The ⁹S terms of i⁸ with Coulomb repulsion in a trap: a test of Hund's second rule by pair counting

Eight electrons occupy the 26 states of one l = 6 shell, without spin–orbit coupling. With n_λ the number of pairs of orbital angular momentum λ,
H = 100 n₀ + 52 n₁ + 40 n₂ + 17 n₃ + 11 n₄ − 4 n₅ − 6 n₆ − 16 n₇ − 14 n₈ − 20 n₉ − 11 n₁₀ − 12 n₁₁ + 32 n₁₂,
scaled and rounded from Coulomb repulsion between nodeless oscillator orbitals, less its monopole part. Bound E, the lowest of the two ⁹S terms, and compare it with the term that Hund's rules pick.

Bounds are rounded outwards (lower ones down, upper ones up), the certificate's collected terms down, and the distance to Hund's term up. Gaps and percentages come from the printed numbers.

Hund's term ⁹Z occurs once and contains the determinant with m = 6, 5, 4, 3, 2, 1, 0, −1 up. That has n₁ = 9/13, n₃ = 21/13, n₅ ≈ 2.98, n₇ ≈ 4.83, n₉ ≈ 7.27 and n₁₁ ≈ 10.62, so, from the unrounded numbers, E(⁹Z) ≈ −298.43.

Minimizing ⟨H⟩ over mean n_λ ≥ 0, under conditions that every state obeys, bounds E from below. Of the 28 pairs, spin 4 makes Y = n₁ + n₃ + n₅ + n₇ + n₉ + n₁₁ = S(S + 1)/2 + 3·8·6/8 = 28 triplets. L = 0 fixes X = 2 n₁ + 6 n₂ + 12 n₃ + 20 n₄ + 30 n₅ + 42 n₆ + 56 n₇ + 72 n₈ + 90 n₉ + 110 n₁₀ + 132 n₁₁ + 156 n₁₂ at 0 + 8·6·42 = 2016. So E ≥ −500.8, at n₇ = 252/17 and n₉ = 224/17. The squares of the charge and spin multipoles of rank k ≤ 12 can't be negative: G_k = 8 + 2 Σ R_k n_λ ≥ 0 and G′_k = 24 + 2 (Σ_(λ odd) − 3 Σ_(λ even)) R_k n_λ ≥ 0, with the 6j symbol R_k = 13(−1)^λ{6 6 λ; 6 6 k}. With v particles unpaired (the seniority), the quasi-spin Casimir gives n₀ = (8 − v)(20 − v)/52. Only v = 8 occurs here, so n₀ = 0.

Each step imposes the violated condition that raises the bound most. Bounds come from the unrounded minima.
1. G₂ = 8 + (770 n₀ + 715 n₁ + 609 n₂ + 460 n₃ + 280 n₄ + 85 n₅ − 105 n₆ − 266 n₇ − 370 n₈ − 385 n₉ − 275 n₁₀ + 484 n₁₂)/385 is −15.4 there. Imposing G₂ ≥ 0 gives E ≥ −339.8, at n₅ ≈ 6.33, n₇ ≈ 13.60 and n₁₁ ≈ 8.06. In its place, G₉ (which was −7.2) would give −462.7, G₈ (which was −2.3) would give −474.1 and G₁₀ (which was −1.2) would give −484.2.
2. G₁₀ = 8 + (624036 n₀ − 193154 n₁ − 222870 n₂ + 267444 n₃ − 20976 n₄ − 208449 n₅ + 254541 n₆ − 172270 n₇ + 77694 n₈ − 24081 n₉ + 4981 n₁₀ − 624 n₁₁ + 36 n₁₂)/312018 is −3.8 there. Imposing G₁₀ ≥ 0 gives E ≥ −319.8, at n₃ ≈ 0.498, n₅ ≈ 11.32, n₉ ≈ 11.09 and n₁₁ ≈ 5.09. In its place, G₄ (which was −3.7) would give −323.5 and G₅ (which was −5.5) would give −335.7.
3. G₇ = 8 − (106590 n₀ + 35530 n₁ − 36822 n₂ − 43605 n₃ + 6935 n₄ + 40185 n₅ + 8145 n₆ − 36411 n₇ − 8145 n₈ + 41415 n₉ − 29425 n₁₀ + 9075 n₁₁ − 1089 n₁₂)/53295 is −9.61 there. Imposing G₇ ≥ 0 gives E ≥ −319.6, at n₃ ≈ 1.14, n₅ ≈ 7.99, n₇ ≈ 5.55, n₉ ≈ 7.29 and n₁₁ ≈ 6.03. In its place, G₁₁ (which was −0.90) would give −319.6.
Now all 24 hold. For a certificate, subtract the conditions with rounded multipliers, collect terms, and give all 28 pairs the lowest coefficient:
H ≥ H − 11.34 G₂ − 5.445 G₁₀ − 0.02437 G₇ − 3.424 (Y − 28) + 0.08959 (X − 2016)
≥ −219.217 + 66.478 n₀ + 31.082 n₁ + 26.472 n₂ − 3.586 n₃ + 4.913 n₄ − 3.584 n₅ − 3.583 n₆ − 3.583 n₇ + 1.989 n₈ − 3.582 n₉ + 6.854 n₁₀ − 3.584 n₁₁ + 31.718 n₁₂
≥ −219.217 − 28·3.586 ≥ −319.7. The unrounded certificate, which isn't printed, proves the stronger −319.6.

The best ⁹S vector in 73 determinants, with n_λ ≈ 0, 1.13, 0, 2.79, 0, 3.72, 0, 5.49, 0, 9.56, 0, 5.31, 0, gives E ≤ −251.4. Its excess of 68.3 over −319.7 comes from the certificate's terms (multiplier times value in the unrounded state), led by 34.668·1.13 for n₁ (57%), 5.445·3.43 for G₁₀ (27%) and 11.34·0.902 for G₂ (15%). The other 1% is rounding and smaller terms. The linear program (7 ms) leaves a gap of 145% of 47.1, that vector's distance to ⁹Z. For O cubic in the fermion operators, O†O + OO† ≥ 0 has no three-body part. These T1 and T2 conditions (0.3 s) raise the bound to −286.0 (gap 73%).
So 12.4 ≤ E − E(⁹Z) ≤ 47.1, with the lower bound from the run with T1 and T2, whose own certificate isn't printed. The ⁹S terms obey Hund's second rule, though the linear program alone can't show it.

Lower and upper bounds on the lowest term of each of these types, measured from ⁹Z:
term | how many | linear program | + T1, T2 | at most
⁹S | 2 | −21.2 | 12.4 | 47.1
⁹P | 1 | −21.4 | 12.1 | 74.6
⁹D | 4 | −21.7 | 11.7 | 45.3
⁹F | 3 | −22.3 | 11.2 | 49.0
⁹G | 6 | −23.0 | 10.5 | 31.2
⁹H | 5 | −23.9 | 9.7 | 28.1
⁹I | 7 | −25.0 | 8.7 | 26.0
⁹K | 5 | −26.2 | 7.5 | 40.0
⁹L | 7 | −27.5 | 6.2 | 23.1